Temple's bound with a proved gap for a 16-site piece of the square lattice in the Hubbard model

The sites, with one orbital each, lie on a square grid:

 1   2   3   4   5
 6   7   8   9  10  11  12
            13  14  15  16

The 22 nearest-neighbour bonds are 1–2–3–4–5, 6–7–…–12, 13–14–15–16, 1–6, 2–7, 3–8, 4–9, 5–10, 9–13, 10–14, 11–15 and 12–16. The Hamiltonian is H = −t Σ hᵢⱼ + U Σ nᵢ↑nᵢ↓, where hᵢⱼ = Σσ (c†ᵢσ cⱼσ + h.c.) hops along a bond. Here t = 1 and U = 3, so energies are in units of t.

With three electrons and total spin 1/2, this finite lattice model has 1,360 multiplets, with energies E₀ ≤ E₁ ≤ …. We bound E₀ from both sides, using only products of the Hamiltonian with vectors.

Bounds are rounded outwards: lower ones (including Temple's ρ) down, and upper ones (the mean energies) up. Differences and percentages come from the printed numbers.

Temple's inequality says that a state with mean energy m and variance σ² gives E₀ ≥ m − σ²/(ρ − m), provided that m < ρ ≤ E₁. It follows from ⟨(H − E₀)(H − ρ)⟩ ≥ 0. A Ritz value for E₁ is an upper bound, so it can't serve as ρ. But the repulsion is positive, so no level Eⱼ falls as U grows, and at U = 0 all are known. The one-electron levels are ±2.9766, ±2.4804, ±1.9269, ±1.2675, ±1.0162, ±0.6465, ±0.4205 and ±0.2007. Listing their occupations from the lowest up, the free doublets begin:

level | occupations | energy
E₀ | 21 | −8.4336
E₁ | 12 | −7.9374
E₂ | 201 | −7.8801
E₃–E₄ | 111 | −7.3839
E₅ | 2001 | −7.2207

So ρ = −7.938 is valid at U = 3. The trial states are Lanczos vectors grown from the free ground doublet, which has Σ⟨nᵢ↑nᵢ↓⟩ = 0.0006 + 0.0059 + 0.0116 + 0.0102 + 0.0033 + 2×0.0007 + 0.0063 + 0.0142 + 0.0296 + 0.0341 + 0.0095 + 0.0009 + 0.0036 + 0.0122 + 0.0069 = 0.1503, and so m ≈ −8.4336 + 3×0.1503. The tridiagonal matrix begins with −7.98, 0.83, −1.06, −1.86, −1.49 on its diagonal and 1.07, 2.86, 3.05, 3.02 beside it. Lehmann's bound is Temple's for the vector of the same Krylov space that makes it highest. Widths are shares of the 0.157 that m gains in all.

Lanczos steps | m ≥ E₀ | σ² | ρ − m | Temple | width | Lehmann | width
0 | −7.98255 | 1.15 | 0.04455 | −33.8 | 16444% | −33.8 | 16444%
1 | −8.111 | 0.116 | 0.173 | −8.79 | 432% | −8.73 | 394%
2 | −8.1299 | 0.0281 | 0.1919 | −8.28 | 96% | −8.25 | 76%
3 | −8.1357 | 0.0112 | 0.1977 | −8.193 | 36% | −8.173 | 24%
4 | −8.138 | 0.00590 | 0.200 | −8.168 | 19% | −8.155 | 11%
6 | −8.13956 | 0.000917 | 0.20156 | −8.1442 | 3.0% | −8.1422 | 1.7%
8 | −8.13977 | 0.000118 | 0.20177 | −8.14036 | 0.38% | −8.14013 | 0.23%
10 | −8.1397921 | 0.0000135 | 0.2017921 | −8.139860 | 0.043% | −8.139836 | 0.028%

Taking E₀ ≈ −8.1397921, after two steps the upper bound is off by 0.0099 and Temple's by 0.14. The inequality allows the admixed states to sit at ρ, 0.202 above E₀, while their typical excitation energy σ²/(m − E₀) is 0.0281/0.0099 ≈ 2.8. The numerical E₁ ≈ −7.715 in place of ρ would narrow Temple's last bracket by a factor of 2.11. Temple's last bound is −8.139860, and Lehmann's best gives −8.139836 ≤ E₀ ≤ −8.1397921. This doublet is nondegenerate, with the next at least 0.2017921 higher.